Ground-state phase diagram of the Ising model on the trellis lattice

The infinite trellis lattice has sites (0,0), (0,1), repeated with periods (2,0) and (1,2), with metric R² = x² + 3y². Each site has a spin σ = ±1, and H = Σ J σᵢσⱼ + Σ Y σᵢσⱼσₖσₗ, counting each pair once, with couplings labelled by symmetry class. Y acts on every image of the rhombus (−1,−1), (1,−1), (0,0), (2,0) (1 per site).

class | R² | example | pairs per site
1 | 3 | (0,0) to (0,1) | 1/2
2 | 4 | (1,−1) to (0,0) | 1
2′ | 4 | (0,0) to (2,0) | 1

Bound the ground-state energy per site, E₀, for all real J₁, J₂, J₂′ and Y.

With spatial averages C = ⟨σᵢσⱼ⟩ and U = ⟨σᵢσⱼσₖσₗ⟩, the energy per site is E = (1/2)J₁C₁ + J₂C₂ + J₂′C₂′ + YU. An inequality that holds in every state of a small cluster can be averaged over all the cluster's symmetry images. That makes it a linear constraint on these moments in any configuration, periodic or not. Below, a, b, c, … are the values on a cluster's sites, in order, and brackets give the classes of their pairs.

On the equilateral triangle a (1,−1), b (0,0), c (2,0) [ab, ac in class 2; bc in 2′], ⟨(b+c−a)²⟩ = 3 − 4C₂ + 2C₂′ ≥ 1, as the sum is odd, so L₁ = 1 − 2C₂ + C₂′ ≥ 0.
On the sites of L₁, (a+b+c)² ≥ 1 gives L₂ = 1 + 2C₂ + C₂′ ≥ 0.
On the rhombus a (−1,−1), b (1,−1), c (0,0), d (2,0), add these lines, whose means follow the arrows:
  −(ac + bd) → −2C₂
  abcd → U
Over 2⁴ states the least sum is −1, so L₃ = 1 − 2C₂ + U ≥ 0.
On the sites of L₃, add:
  −(ab + cd) → −2C₂′
  abcd → U
Over 2⁴ states the least sum is −1, so L₄ = 1 − 2C₂′ + U ≥ 0.
On the sites of L₃, add:
  ab + cd → 2C₂′
  abcd → U
Over 2⁴ states the least sum is −1, so L₅ = 1 + 2C₂′ + U ≥ 0.
On the sites of L₃, add:
  ac + bd → 2C₂
  abcd → U
Over 2⁴ states the least sum is −1, so L₆ = 1 + 2C₂ + U ≥ 0.

These, with the obvious 1 + C₁ ≥ 0, 1 − C₁ ≥ 0 and 1 − U ≥ 0, enclose a polytope with 12 vertices. As E is linear, its least value at a vertex bounds E₀ from below.

vertex | k with Lₖ = 0 | C₁ | C₂ | C₂′ | U | E
I | 1, 3, 4 | 1 | 1 | 1 | 1 | (J₁ + 2J₂ + 2J₂′ + 2Y)/2
II | 2, 4, 6 | −1 | −1 | 1 | 1 | (2J₂′ + 2Y − J₁ − 2J₂)/2
III | 1, 2, 5 | 1 | 0 | −1 | 1 | (J₁ − 2J₂′ + 2Y)/2
IV | 2, 4, 6 | 1 | −1 | 1 | 1 | (J₁ − 2J₂ + 2J₂′ + 2Y)/2
V | 1, 3, 4 | −1 | 1 | 1 | 1 | (2J₂ + 2J₂′ + 2Y − J₁)/2
VI | 1, 2, 5 | −1 | 0 | −1 | 1 | (2Y − J₁ − 2J₂′)/2
VII | 2, 5, 6 | 1 | −1/3 | −1/3 | −1/3 | (3J₁ − 2J₂ − 2J₂′ − 2Y)/6
VIII | 1, 3, 5 | −1 | 1/3 | −1/3 | −1/3 | (2J₂ − 3J₁ − 2J₂′ − 2Y)/6
IX | 3, 4, 5, 6 | 1 | 0 | 0 | −1 | (J₁ − 2Y)/2
X | 3, 4, 5, 6 | −1 | 0 | 0 | −1 | (−J₁ − 2Y)/2
XI | 1, 3, 5 | 1 | 1/3 | −1/3 | −1/3 | (3J₁ + 2J₂ − 2J₂′ − 2Y)/6
XII | 2, 5, 6 | −1 | −1/3 | −1/3 | −1/3 | (−3J₁ − 2J₂ − 2J₂′ − 2Y)/6

Periodic structures realize these:
I: σ = +1 everywhere.
II: σ = −1 only where y ≡ 0 mod 2 (2-site cell).
III: σ = −1 only where 2x − y ≡ 0, 7 mod 8 (4-site cell).
IV: σ = −1 only where x ≡ 0 mod 2 (4-site cell).
V: σ = −1 only where x + y ≡ 0 mod 2 (4-site cell).
VI: σ = −1 only where 2x − y ≡ 0, 3 mod 8 (4-site cell).
VII: σ = +1 only where x ≡ 0 mod 3 (6-site cell).
VIII: σ = −1 only where 2x + 3y ≡ 0, 1, 5 mod 6 (6-site cell).
IX: σ = −1 only at (0,0), (0,1), with periods (4,0), (2,4) (8-site cell).
X: σ = −1 only at (1,−1), (0,0), (2,1), (1,3), with periods (4,0), (2,4) (8-site cell).
XI: σ = −1 only where x ≡ 0, 1, 2 mod 6 (12-site cell).
XII: σ = −1 only where x + 3y ≡ 0, 1, 2 mod 6 (12-site cell).

As all 12 are realized, the bound is always exact. A realized vertex is a ground state wherever no adjacent vertex (in brackets) is lower, for example:
X: J₂′ + 2Y ≥ J₂ (II), J₂ + J₂′ + 2Y ≥ 0 (V), J₂ + 2Y ≥ J₂′ (VIII), J₁ ≥ 0 (IX), 2Y ≥ J₂ + J₂′ (XII).
XI: J₂ + 2J₂′ + 2Y ≥ 0 (I), 4Y ≥ J₂ + 2J₂′ (III), J₁ ≤ 0 (VIII), J₂′ ≥ J₂ + 2Y (IX).
XII: 2J₂′ + 2Y ≥ J₂ (II), J₂ + 4Y ≥ 2J₂′ (VI), J₁ ≥ 0 (VII), J₂ + J₂′ ≥ 2Y (X).

The last table starts from the box in which each moment has its own range, and admits the Lₖ by cluster size. It counts the region's vertices and those that a structure realizes. The searches whose results were kept took 0.4 s.

inequalities | vertices | realized | relative volume
none | 16 | 4 | 4.50
up to 3 sites | 12 | 6 | 2.25
up to 4 sites | 12 | 12 | 1.00